Zero-point energy of CuF₂⁻ with the exact kinetic energy

In CuF₂⁻, let ρ₁ and ρ₂ be the vectors from the central Cu to the two F atoms, in units of 1.815 Å, and θ the angle between them. Put uᵢ = 1/|ρᵢ|, zᵢ = 1 − uᵢ and d = cos θ + 1. With the commonest isotopes and the centre of mass removed, in cm⁻¹,

H = −0.2694(∇₁² + ∇₂²) − (0.2852∇₁ + 0.2852∇₂)² + V₁ + V₂ + 0.2694(u₁² + u₂²)(31400d − 3900d²) + W,
Vᵢ = 201000zᵢ² − 318000zᵢ³ + 20000000zᵢ⁶,
W = 4900z₁z₂.

The potential was fitted to B3LYP/def2-TZVPPD gradients near equilibrium, except for the sixth powers, which were added to keep each Vᵢ above most of its quadratic term. The rounded numbers define H. Bound the lowest of its levels E₀ ≤ E₁ ≤ … with zero angular momentum and no exchange symmetry imposed. All claims are about this model, not about experiment.

Bounds, including any figure marked "at least", are rounded outwards (lower ones down, upper ones up), and the coefficients of inequalities in the safe direction. Gaps and percentages come from the printed bounds.

Three steps lead to a solvable operator below H. The term with the sum of gradients is the central Cu atom's kinetic energy, which is nonnegative and is dropped. By Sturm's theorem Vᵢ ≥ 163000zᵢ². And completing squares, 4900z₁z₂ ≥ −2450(z₁² + z₂²).

At zero angular momentum ψ depends only on the lengths ρᵢ and on c = cos θ, and on ρ₁ρ₂ψ each −∇ᵢ² acts as −∂²/∂ρᵢ² + uᵢ²L², with L² = −∂_c(1 − c²)∂_c. What is left therefore separates, since both bonds see the same angular operator L² + 31400d − 3900d². Its lowest levels λ are at least 249.97 and 749.42, as found in Legendre polynomials with the potential among high degrees replaced by its minimum.

Each bond is then a Kratzer problem k(−∂²/∂ρ² + λu²) + Dz², with levels D(1 − g/n²) for g = D/k and n = v + ½ + √(g + λ + ¼), v = 0, 1, …. For Cu–F, k = 0.2694 and D = 163000 − 2450 = 160550, so g ≈ 595954 and the lowest has n − √g ≈ 0.662047 and an energy of at least 275.01. Adding the two bonds' energies at the same λ, for quanta (v₁, v₂, angular), gives E₀ ≥ 550.02 from (0, 0, 0), E₁ ≥ 818.16 from (0, 0, 1), E₂ ≥ 964.1 from (0, 1, 0) and E₃ ≥ 964.1 from (1, 0, 0) (200 ms).

That bound on E₀ is 144.7 under the best upper bound below, or 21% of E₀. In the best trial state below (uncertified), the central atom's kinetic energy accounts for 86.5 of it, the lowered stretching curves for 47.3 and the cross terms for 2.9; the other 8 is gained by relaxing the state.

Now take ρ₁^758.5 exp(−757ρ₁) ρ₂^758.5 exp(−757ρ₂) (1 − cos θ)^198 times a polynomial in ρ₁, ρ₂ and cos θ. All integrals are rational multiples of its norm (3.3 s). The Ritz energy ε is an upper bound, and with E₁ ≥ 818.16 and the variance σ², Temple's lower bound is ε − σ²/(818.16 − ε), provided that the denominator is positive.

degree | functions | ε | σ² | Temple's bound | gap/E₀
0 | 1 | 699 | 4509 | 661 | 5.5%
2 | 10 | 695.0 | 403.3 | 691.6 | 0.49%
4 | 35 | 694.69 | 14.72 | 694.56 | 0.019%
6 | 84 | 694.6790 | 0.2818 | 694.6766 | 0.00035%
8 | 165 | 694.678907 | 0.003518 | 694.678878 | 4.2×10⁻⁶%
10 | 286 | 694.678907 | 3.962×10⁻⁵ | 694.678905 | 2.9×10⁻⁷%

So 694.678905 ≤ E₀ ≤ 694.678907 for CuF₂⁻. The harmonic frequencies of this H are 585.80, 468.23, 171.00 and 171.00, and half their sum, 698.015, is too high by at least 3.3. The best state has ⟨zᵢ⟩ = 0.00326 and ⟨d⟩ = 0.0051, uncertified.

Gaps and ratios use the printed bounds unless stated. Intermediate decimals and uncertified values are each rounded from full precision, but the half sum and the gain from relaxing use the printed ones. The final lower bound is the row of degree 10.